Lowest level of a polyomino of 16 squares with attractive walls

· A B C · ·
· D E F G H
I J K L M ·
N O · P · ·

In the union of these 16 unit squares, a particle has the energy ∫|∇ψ|² + ∮αψ², so that ∂ψ/∂n + αψ = 0 on the boundary. Here α = −1 on every wall. Bound the lowest eigenvalue λ, in the continuum. How does λ respond to a change of one wall?

Bounds are rounded outwards (lower ones down, upper ones up). Gaps come from the printed bounds.

A constant ψ gives λ ≤ (−1×22)/16 = −11/8. Along a straight run of squares, the energy per unit probability is at least the lowest level of an interval with the same length and end coefficients.

direction | runs | length | α at the ends | level ≥
along x | ABC | 3 | −1, −1 | −1.170
along x | DEFGH, IJKLM | 5 | −1, −1 | −1.026
along x | NO | 2 | −1, −1 | −1.440
along x | P | 1 | −1, −1 | −2.383
along y | ADJO, CFLP | 4 | −1, −1 | −1.067
along y | BEK | 3 | −1, −1 | −1.170
along y | GM, IN | 2 | −1, −1 | −1.440
along y | H | 1 | −1, −1 | −2.383

No square's two runs are cheaper than P's, so slicing gives λ ≥ −3.45.

From above, try a piecewise bilinear ψ with these corner values:

 ·  0  0  0  1  ·  ·
 ·  0  0  0  1  7 20
 0  0  0  0  1  5 20
 0  0  0  1  2  5  ·
 0  0  0  5  5  ·  ·

Summed over A to P, ∫|∇ψ|² = (0 + 0 + 6 + 0 + 0 + 6 + 160 + 1186 + 0 + 0 + 4 + 12 + 76 + 0 + 0 + 76)/6 = 763/3 and ∫ψ² = (0 + 0 + 12 + 0 + 0 + 12 + 520 + 6676 + 0 + 0 + 4 + 42 + 418 + 0 + 0 + 418)/36 = 4051/18. The integral of ψ² is 2635/3 where α = −1. So λ ≤ −11232/4051 ≤ −2.772.

Hersch's method gives each shared edge its own number p, and adds p∫ψ² over that edge to the energy on one side and −p∫ψ² on the other, which changes nothing in total. Each square then separates into intervals with these Robin coefficients at their ends (α at walls), and λ is at least the lowest square's level. The table gives each interval's two coefficients and its ground state, with rounded constants and coordinates measured within the square, and adds up the exact levels, each rounded down.

square | x ends: ground state | y ends: ground state | level ≥
A | (−1, −0.7): cosh(1.42(1−x) − 0.54) | (0.4, −1): cosh(1.11y + 0.38) | −2.012 − 1.228 = −3.240
B | (0.7, −1.3): cosh(1.36x + 0.57) | (0.1, −1): cosh(1.17y + 0.085) | −1.840 − 1.381 = −3.221
C | (1.3, −1): sinh(0.956x + 0.94) | (−0.9, −1): cosh(1.50y − 0.69) | −0.914 − 2.248 = −3.162
D | (−1, −1): cosh(1.54x − 0.77) | (−0.4, −0.4): cosh(0.925y − 0.46) | −2.383 − 0.857 = −3.240
E | (1, −1.4): cosh(1.43x + 0.87) | (−0.8, −0.1): cosh(1.07(1−y) − 0.094) | −2.042 − 1.139 = −3.181
F | (1.4, −2.1): cosh(2.11x + 0.80) | (0.5, 0.9): cos(1.11y − 0.42) | −4.463 + 1.225 = −3.238
G | (2.1, −1.5): sinh(1.47x + 0.87) | (0.8, −1): cosh(1.03y + 1.0) | −2.169 − 1.067 = −3.236
H | (1.5, −1): sinh(0.929x + 0.72) | (−1, −1): cosh(1.54y − 0.77) | −0.864 − 2.383 = −3.247
I | (−1, −0.4): cosh(1.31(1−x) − 0.31) | (−0.1, −1): cosh(1.23y − 0.082) | −1.726 − 1.503 = −3.229
J | (0.4, −2): cosh(2.05x + 0.20) | (0.7, 0.4): cos(0.995y − 0.61) | −4.185 + 0.990 = −3.195
K | (2, −1.5): sinh(1.48x + 0.95) | (−1, 0.8): cosh(1.03(1−y) + 1.0) | −2.181 − 1.067 = −3.248
L | (1.5, −0.7): sinh(0.445x + 0.31) | (−1.5, −0.5): cosh(1.70(1−y) − 0.30) | −0.198 − 2.880 = −3.078
M | (0.7, −1): cosh(1.05x + 0.80) | (−1, −0.8): cosh(1.46(1−y) − 0.62) | −1.103 − 2.125 = −3.228
N | (−1, −0.5): cosh(1.35(1−x) − 0.39) | (−1, 0.1): cosh(1.17(1−y) + 0.085) | −1.813 − 1.381 = −3.194
O | (0.5, −1): cosh(1.09x + 0.50) | (−1, −0.7): cosh(1.42(1−y) − 0.54) | −1.184 − 2.012 = −3.196
P | (−1, −1): cosh(1.54x − 0.77) | (−1, 1.5): sinh(0.929(1−y) + 0.72) | −2.383 − 0.864 = −3.247

Hence λ ≥ −3.248, set by K. Subdividing tightens this. Each row below uses the optimal p on its grid for the lower bound, and Rayleigh–Ritz with piecewise biquadratic functions for the upper one. Graded parts grow as 1:3:5:… from both ends.

parts per side | numbers p | functions | lower | upper | gap/(−upper) | time
1 | 21 | 87 | −3.245 | −3.201 | 1.4% | 7 ms
2 equal | 106 | 301 | −3.225 | −3.208 | 0.53% | 20 ms
4 graded | 468 | 1113 | −3.2156 | −3.2111 | 0.14% | 40 ms
8 graded | 1960 | 4273 | −3.2129 | −3.2116 | 0.040% | 0.2 s
16 graded | 8016 | 16737 | −3.21204 | −3.21173 | 0.0097% | 0.9 s

With a single wall changed, the same two methods give these enclosures of λ, for seven of the 16 walls.

wall | α | lower | upper
left of IN | −1 → 0 | −3.213 | −3.211
top of I | −1 → 0 | −3.213 | −3.211
left of AD | −1 → 0 | −3.213 | −3.211
bottom of K | −1 → 0 | −3.212 | −3.210
right of C | −1 → 0 | −3.211 | −3.209
right of H | −1 → 0 | −3.072 | −3.070
bottom of NO | −1 → 0 | −3.213 | −3.211